Confining the equilibrium size of ³A₁g in two electrons on four charges 3/4 (square)

Two electrons move in the continuum around fixed point charges: X(1), X(2), X(3) and X(4) go round a square of side R. In atomic units Ĥ = h₁ + h₂ + 1/r₁₂ + C/R, with h = −∇²/2 − (3/4)/r_X(1) − (3/4)/r_X(2) − (3/4)/r_X(3) − (3/4)/r_X(4). Here C/R is the centres' exact repulsion, so C is 4·(9/16)/1 + 2·(9/16)/1.414 ≈ 3.05. The point group is D4h, with X(1) at (0.71, 0, 0)R, X(2) at (0, 0.71, 0)R, X(3) at (−0.71, 0, 0)R and X(4) at (0, −0.71, 0)R. E(R) is the lowest level in ³A₁g (totally symmetric). Where is its minimum, with the shape held fixed?

Bounds are rounded outwards (lower ones down, upper ones up), C is rounded down in the bound for small R, and each chord's constant term comes from its rounded slope. Gaps and the percentage come from the printed numbers, and the gaps are rounded up.

At each size, h is replaced by certified lower bounds on its levels, and 1/r₁₂ by the smaller (Q r₁₂ Q)⁻¹ on a set Q of orbital pairs. That is Bazley's lower bound on E, and it also gives a ρ below the next level. A normalized ψ of K correlated Gaussians gives the upper bound λ, with residual r = (Ĥ − λ)ψ. For a shift c that makes Ĥ + c positive, (Ĥ − E)(Ĥ − ρ)/(Ĥ + c) ≥ 0. This weighted form of Temple's inequality puts E within the gap μ(ρ + c)/(ρ − λ) of λ, for a certified μ ≥ ⟨r|(Ĥ + c)⁻¹|r⟩, rounded up far enough to cover the rounding of λ. An uncertified scan with a small basis locates the well and guides the choice of sizes. At R = 9.3, where ρ = −0.366 and c = 2.243:

K | λ | weighted gap
8 | −0.4048 | 0.00328·1.877/0.0388 ≤ 0.1587
16 | −0.4066 | 0.00105·1.877/0.0406 ≤ 0.0486
32 | −0.40714 | 0.000174·1.877/0.04114 ≤ 0.00794
64 | −0.407222 | 2.22×10⁻⁵·1.877/0.041222 ≤ 0.001011
128 | −0.407230 | 3.20×10⁻⁶·1.877/0.041230 ≤ 0.000146

The well's lowest upper bound is U = −0.407230, at R = 9.3. Other sizes, each with its own c, can do with fewer Gaussians where they lie well above that:

R | Bazley | ρ | K | λ | weighted gap | best lower bound L | seconds
1.7 | −0.2212 | −0.081 | 8 | −0.2180 | 0.00182·2.828/0.1370 ≤ 0.0376 | −0.2212 | 14
3.1 | −0.3944 | −0.326 | 32 | −0.39265 | 0.000159·1.702/0.06665 ≤ 0.00407 | −0.3944 | 21
4 | −0.4038 | −0.348 | 128 | −0.402220 | 6.65×10⁻⁶·1.621/0.054220 ≤ 0.000199 | −0.402419 | 75
4.9 | −0.4031 | −0.358 | 128 | −0.401331 | 6.90×10⁻⁶·1.651/0.043331 ≤ 0.000263 | −0.401594 | 73
6 | −0.4042 | −0.382 | 128 | −0.401224 | 1.10×10⁻⁵·1.681/0.019224 ≤ 0.000962 | −0.402186 | 67
7.1 | −0.4064 | −0.372 | 128 | −0.403908 | 7.46×10⁻⁶·1.77/0.031908 ≤ 0.000414 | −0.404322 | 75
8 | −0.4081 | −0.371 | 128 | −0.406102 | 4.80×10⁻⁶·1.819/0.035102 ≤ 0.000249 | −0.406351 | 77
8.5 | −0.4091 | −0.370 | 128 | −0.406857 | 4.31×10⁻⁶·1.842/0.036857 ≤ 0.000216 | −0.407073 | 67
8.7 | −0.4088 | −0.369 | 128 | −0.407046 | 4.55×10⁻⁶·1.851/0.038046 ≤ 0.000222 | −0.407268 | 95
9.3 | −0.4091 | −0.366 | 128 | −0.407230 | 3.20×10⁻⁶·1.877/0.041230 ≤ 0.000146 | −0.407376 | 68
9.8 | −0.4093 | −0.367 | 128 | −0.406976 | 2.77×10⁻⁶·1.893/0.039976 ≤ 0.000132 | −0.407108 | 68
10.4 | −0.4090 | −0.368 | 128 | −0.406256 | 2.48×10⁻⁶·1.91/0.038256 ≤ 0.000124 | −0.406380 | 69
11.4 | −0.4052 | −0.379 | 128 | −0.404289 | 2.18×10⁻⁶·1.924/0.025289 ≤ 0.000166 | −0.404455 | 82
12.9 | −0.4011 | −0.378 | 64 | −0.40024 | 1.38×10⁻⁵·1.956/0.02224 ≤ 0.00122 | −0.4011 | 28
15 | −0.3950 | −0.376 | 16 | −0.3933 | 0.000626·1.991/0.0173 ≤ 0.0721 | −0.3950 | 17
18 | −0.3857 | −0.381 | 8 | −0.3833 | 0.00181·2.27/0.0023 ≤ 1.7864 | −0.3857 | 16

Scaling lengths by R turns R²Ĥ into a kinetic energy plus R times a fixed potential, so R²E is concave and lies above its chords. Between sizes a and b, R²(E − U) is therefore at least its own chord less |U|(R − a)(b − R). Give each size with L > U the reach w = R√((L − U)/|U|), rounded down. By Cauchy–Schwarz, E stays above U between two sizes whose reaches add up to more than the step between them:

R | L − U | w | w + next w, against the step
1.7 | 0.186030 | 1.14 | 1.69 > 1.4
3.1 | 0.012830 | 0.55 | 0.984 > 0.9
4 | 0.004811 | 0.434 | 1.01 > 0.9
4.9 | 0.005636 | 0.576 | 1.243 > 1.1
6 | 0.005044 | 0.667 | 1.266 > 1.1
7.1 | 0.002908 | 0.599 | 0.97 > 0.9
8 | 0.000879 | 0.371 | 0.537 > 0.5
8.5 | 0.000157 | 0.166 | —
8.7 | −0.000038 | no reach | —
9.3 | −0.000146 | no reach | —
9.8 | 0.000122 | 0.169 | 0.644 > 0.6
10.4 | 0.000850 | 0.475 | 1.416 > 1
11.4 | 0.002775 | 0.941 | 2.521 > 1.5
12.9 | 0.006130 | 1.58 | 4.17 > 2.1
15 | 0.012230 | 2.59 | 6.72 > 3
18 | 0.021530 | 4.13 | —

For small R, uniting the centres and dropping the electrons' repulsion (1s 2s, charge 3) gives E ≥ −5.625 + 3.0454/R, which is at least 0.46 up to R = 0.5. Its reach there is 0.729, and 1.869 > 1.2 joins it to R = 1.7. Over R ≤ 18, then, E is lowest between R = 8.5 and 9.8 (±7.1%), which proves a local minimum. The chords there, rounded down to R²E ≥ 30.730334 − 7.075454R, 33.087504 − 7.346393R and 36.649516 − 7.729405R, keep E above −0.40727, −0.40778 and −0.40754, so that minimum is in [−0.40778, −0.407230]. Reaching R = 18 from there costs at least 0.021530. The minimum is at least 0.15472 above separated centres with one 1s electron on a charge 3/4 and one 1s electron on another charge 3/4 (−9/32 − 9/32 = −0.5625). Bazley's bounds alone first exceed U at R = 7.1 and 11.4, going outwards.